The order of the levels of the exponential well

In the continuum in three dimensions, H = −∇² + V(r) (ħ = 1, mass ½), with V(r) = −400e^(−r). A level's label starts with its number of radial nodes plus one. In what order do the lowest levels come, and how short a proof does each step have?

Bounds are rounded outwards (lower ones down, upper ones up), and each staircase's heights away from the curve that it bounds, sometimes with an extra margin. Gaps between levels come from the printed numbers.

At a fixed energy ε, the reduced radial function obeys w″ = Qw, with Q = ℓ(ℓ + 1)/r² + (V − ε). By Sturm's theorem its zeros count the sector's levels below ε, and raising Q can only remove zeros. So a staircase above Q can prove that one level is below ε, and a staircase below Q that the next is above. The table lists consecutive levels from a validated integration, with the running number of states, not counting spin. It then gives the gap to the next level, between the middles of their intervals and relative to the lower one's binding energy, a separating ε, and the fewest steps found for the two staircases, with at most 60 each and round radii.

level | E between | states | gap | ε | steps
1s | −283.8 and −283.7 | 1 | 16% | −261 | 5 + 2
1p | −238.1 and −238.0 | 4 | 12% | −224 | 9 + 8
2s | −210.38 and −210.37 | 5 | 4.4% | −206 | 26 + 12
1d | −201.19 and −201.18 | 10 | 11% | −190 | 9 + 10
2p | −179.76 and −179.75 | 13 | 5.4% | −173 | 22 + 17
1f | −170.04 and −170.03 | 20 | 6.6% | −164 | 13 + 24
3s | −158.87 and −158.86 | 21 | 3.8% | −156 | 50 + 32
2d | −152.80 and −152.79 | 26 | 6.4% | −146 | 18 + 15
1g | −143.09 and −143.08 | 35 | – | – | –

Three of these pairs of staircases are written out below. On a step of height ±k², let a be k times its length. Then y = w′/w becomes k(y + k tanh a)/(k + y tanh a) for +k², and k(y − k tan a)/(k + y tan a) for −k². w starts at zero, and the last step adds a zero if it's entered with y < −k. A wall is an infinitely high step, which starts w at zero or ends the count. Each row gives the radius where a step ends, its height (proved in interval arithmetic), a, the new y and the zeros so far. The proof itself uses unrounded a and y.

For 1p < −224, Q = 2/r² + 224 − 400e^(−r), and a staircase above Q must give at least one zero:
r | height | a | y | zeros
0.062 | wall | – | ∞ | 0
0.115 | 368.4 | 1.017 | 24.97 | 0
0.17 | 18.7 | 0.2378 | 11.06 | 0
0.34 | −43.4 | 1.120 | −0.5693 | 0
0.41 | −29.5 | 0.3802 | −2.860 | 0
0.49 | −12.7 | 0.2851 | −5.105 | 0
0.61 | 12.1 | 0.4174 | −8.869 | 0
0.94 | 70.1 | 2.763 | 11.06 | 1
∞ | 224.1 | – | k ≈ 14.97 | 1

For 2s > −224, Q = 224 − 400e^(−r), and a staircase below Q must give at most one zero:
r | height | a | y | zeros
0.1 | −177 | 1.330 | 3.261 | 0
0.31 | −138 | 2.467 | 16.27 | 1
0.39 | −70 | 0.6693 | 3.802 | 1
0.46 | −47 | 0.4799 | 0.1812 | 1
0.52 | −29 | 0.3231 | −1.604 | 1
0.59 | −14 | 0.2619 | −2.945 | 1
0.7 | 2 | 0.1556 | −4.019 | 1
∞ | 25 | – | k ≈ 5.000 | 1

For 1d < −190, Q = 6/r² + 190 − 400e^(−r), and a staircase above Q must give at least one zero:
r | height | a | y | zeros
0.13 | wall | – | ∞ | 0
0.21 | 193.8 | 1.114 | 17.29 | 0
0.28 | 1.9 | 0.09649 | 7.895 | 0
0.45 | −35.4 | 1.011 | −0.5158 | 0
0.52 | −25.6 | 0.3542 | −2.480 | 0
0.61 | −11.2 | 0.3012 | −4.573 | 0
0.73 | 8.5 | 0.3499 | −7.601 | 0
1 | 48.9 | 1.888 | 24.10 | 1
∞ | 190.1 | – | k ≈ 13.79 | 1

For 2p > −190, Q = 2/r² + 190 − 400e^(−r), and a staircase below Q must give at most one zero:
r | height | a | y | zeros
0.079 | 140.8 | 0.9374 | 16.17 | 0
0.13 | −42.9 | 0.3340 | 7.483 | 0
0.43 | −90.1 | 2.848 | 13.60 | 1
0.5 | −59.4 | 0.5395 | 4.370 | 1
0.56 | −44.7 | 0.4011 | 1.201 | 1
0.62 | −32.2 | 0.3405 | −0.7526 | 1
0.68 | −20 | 0.2683 | −2.078 | 1
0.76 | −8.4 | 0.2319 | −3.326 | 1
0.87 | 6.3 | 0.2761 | −4.120 | 1
∞ | 25 | – | k ≈ 5.000 | 1

For 2d < −146, Q = 6/r² + 146 − 400e^(−r), and a staircase above Q must give at least two zeros:
r | height | a | y | zeros
0.079 | wall | – | ∞ | 0
0.125 | 737.8 | 1.249 | 32.03 | 0
0.16 | 177.1 | 0.4658 | 18.48 | 0
0.19 | 39.6 | 0.1888 | 12.70 | 0
0.22 | −18.5 | 0.1290 | 8.777 | 0
0.25 | −51 | 0.2142 | 5.699 | 0
0.285 | −69.5 | 0.2918 | 2.651 | 0
0.44 | −80.6 | 1.392 | −17.84 | 0
0.63 | −51.9 | 1.369 | 4.781 | 1
0.68 | −43.6 | 0.3302 | 2.017 | 1
0.73 | −35.5 | 0.2979 | 0.1703 | 1
0.78 | −27.4 | 0.2617 | −1.221 | 1
0.83 | −19.7 | 0.2219 | −2.370 | 1
0.88 | −12.1 | 0.1739 | −3.386 | 1
0.95 | −2 | 0.09899 | −4.627 | 1
1.05 | 11.5 | 0.3391 | −6.350 | 1
1.25 | 35.3 | 1.188 | −12.57 | 1
∞ | 146.1 | – | k ≈ 12.09 | 2

For 1g > −146, Q = 20/r² + 146 − 400e^(−r), and a staircase below Q must give no zeros:
r | height | a | y | zeros
0.255 | 143.6 | 3.056 | 12.04 | 0
0.31 | 60.7 | 0.4285 | 9.349 | 0
0.35 | 27.3 | 0.2090 | 7.617 | 0
0.39 | 6.6 | 0.1028 | 6.045 | 0
0.43 | −6.1 | 0.09879 | 4.668 | 0
0.47 | −13.5 | 0.1470 | 3.471 | 0
0.65 | −18.8 | 0.7805 | −0.4586 | 0
0.7 | −15.5 | 0.1969 | −1.273 | 0
0.75 | −11.9 | 0.1725 | −2.003 | 0
0.8 | −7.4 | 0.1360 | −2.642 | 0
0.85 | −2.5 | 0.07906 | −3.189 | 0
0.91 | 2.7 | 0.09859 | −3.741 | 0
1 | 9.1 | 0.2715 | −4.382 | 0
1.25 | 18.8 | 1.084 | −4.755 | 0
∞ | 44.1 | – | k ≈ 6.641 | 0